Consistent marginals for the spin-(½, 3/2, ½) XX chain of linked triangles with single-ion anisotropy and rhombic anisotropy

Each cell n ∈ ℤ has spins aₙ, bₙ and cₙ of lengths ½, 3/2 and ½ (ħ = 1), and

H = Σₙ [aˣₙbˣₙ + aʸₙbʸₙ + bˣₙcˣₙ + bʸₙcʸₙ + aˣₙcˣₙ + aʸₙcʸₙ + 1.5 (cˣₙaˣₙ₊₁ + cʸₙaʸₙ₊₁) + 0.5 (bᶻₙ)² − 0.5 [(bˣₙ)² − (bʸₙ)²]].

Bound the ground-state energy per cell, e, by requiring a cluster's density matrix to look translation invariant.

Gaps and percentages come from the printed, rounded numbers, unless stated otherwise.

On the consecutive sites a₁, b₁, c₁, a₂, b₂ (written a₁…b₂), sharing each term equally among its copies gives

K = (1/2) (aˣ₁bˣ₁ + aʸ₁bʸ₁ + aˣ₂bˣ₂ + aʸ₂bʸ₂) + bˣ₁cˣ₁ + bʸ₁cʸ₁ + aˣ₁cˣ₁ + aʸ₁cʸ₁ + (3/2) (cˣ₁aˣ₂ + cʸ₁aʸ₂) + (1/4) [(bᶻ₁)² + (bᶻ₂)²] − (1/4) [(bˣ₁)² − (bʸ₁)² + (bˣ₂)² − (bʸ₂)²],

whose translates add up to H. The sectors of K begin at −2.210401 for even parity of the number of steps down from all spins up and −2.210401 for odd. So e ≥ −2.21041 (bounds are verified and rounded outwards). Averaged over translations, the true state has the same reduced density matrix (marginal) on a₁b₁ and a₂b₂, and minimizing ⟨K⟩ under that condition raises the bound to −2.1748. To see what matters, each row below requires one more operator to have the same mean on all its copies in the cluster. Each was picked for its gain and simplicity, from up to 13 tried at that step.

operator | copies' means in the previous optimal density matrix | e ≥ | part of the full gain so far | lost if only this row is dropped (from unrounded values)
(bˣₙ)² | 2.164, 2.228 | −2.2002 | 29% | 71%
aʸₙbʸₙ | −0.063, −0.134 | −2.1869 | 66% | 57%
aˣₙbˣₙ + aʸₙbʸₙ | −0.820, −0.764 | −2.1794 | 87% | 16%
aᶻₙbᶻₙ | −0.097, −0.071 | −2.1765 | 95% | 12%
(bᶻₙ)² | 0.71, 0.81 | −2.1751 | 99% | 4%

The multipliers of these conditions add terms that cancel between translates. Rounded, they give the certificate

K′ = 0.37 (aˣ₁bˣ₁ + aʸ₁bʸ₁) + 0.63 (aˣ₂bˣ₂ + aʸ₂bʸ₂) + bˣ₁cˣ₁ + bʸ₁cʸ₁ + aˣ₁cˣ₁ + aʸ₁cʸ₁ + 1.5 (cˣ₁aˣ₂ + cʸ₁aʸ₂) + 0.22 (bᶻ₁)² + 0.28 (bᶻ₂)² − 0.25 [(bˣ₁)² − (bʸ₁)²] − 0.25 [(bˣ₂)² − (bʸ₂)²] − 0.64 (bˣ₁)² + 0.64 (bˣ₂)² + 0.65 aʸ₁bʸ₁ − 0.65 aʸ₂bʸ₂ − 0.31 aᶻ₁bᶻ₁ + 0.31 aᶻ₂bᶻ₂.

The sectors of K′ begin at −2.17521 for even parity and −2.17521 for odd. So e ≥ −2.1753. The last row's −2.1751 uses the multipliers before rounding, and the full −2.1748 uses all the conditions, in separate certificates.

Matrix-product states of bond dimension χ give e ≤ −2.17085 (χ = 2) and −2.17127 (χ = 4 to 32). The best product state found has −2.00000, so the correlation energy is about 0.17127. The table's three lower bounds impose no condition, equal means for the terms of H, and equal marginals. The gap from the third to −2.17127 is given relative to the correlation energy.

best cluster tried of each length | states | no condition | terms of H | marginals | gap | time
a₁…a₂ | 32 | −2.259 | −2.259 | −2.259 | 51% | 0.4 s
a₁…b₂ | 128 | −2.21041 | −2.200 | −2.1748 | 2.1% | 0.09 s
a₁…c₂ | 256 | −2.235 | −2.192 | −2.1724 | 0.66% | 0.4 s
a₁…a₃ | 512 | −2.207 | −2.17611 | −2.17150 | 0.13% | 3 s

Hence −2.17150 ≤ e ≤ −2.17127. The lower bound comes from the marginals on a₁…a₃, by a separate certificate that is not printed. On a₁…a₃, operators outside H close 95% of the gap left at −2.17611.

uncertified mean (a selection) | optimum on 5 spins | on 7 | trial state
aˣₙbˣₙ + aʸₙbʸₙ | −0.776 | −0.779 | −0.779
bˣₙcˣₙ + bʸₙcʸₙ | −0.771 | −0.779 | −0.779
aˣₙcˣₙ + aʸₙcʸₙ | 0.188 | 0.197 | 0.197
cˣₙaˣₙ₊₁ + cʸₙaʸₙ₊₁ | −0.326 | −0.324 | −0.324
(bᶻₙ)² | 0.717 | 0.721 | 0.723
(bˣₙ)² − (bʸₙ)² | 1.369 | 1.370 | 1.372
(bˣₙ)² | 2.201 | 2.200 | 2.200
aʸₙbʸₙ | −0.094 | −0.096 | −0.096

The optimum has entropy 1.13 bits on a₁…b₂ but 1.31 on a₁b₁, a drop that no translation-invariant state can have. On a₁…a₃ the drop is 0.31 bits.

With coefficient g on O = (bˣₙ)² − (bʸₙ)², equal marginals within a₁…a₃ and freshly optimized trial states with χ ≤ 16 give:

g | e ≥ | e ≤ | product state | gap | ⟨O⟩ at the optimum | in the trial state
−0.25 | −1.8645 | −1.8604 | −1.6394 | 1.9% | 1.030 | 1.072
−0.5 | −2.17150 | −2.17127 | −2.00000 | 0.13% | 1.370 | 1.372
−0.75 | −2.53391 | −2.53367 | −2.38485 | 0.16% | 1.512 | 1.511
−1 | −2.92204 | −2.92141 | −2.78388 | 0.46% | 1.586 | 1.584
−1.5 | −3.7348 | −3.7333 | −3.6056 | 1.2% | 1.655 | 1.653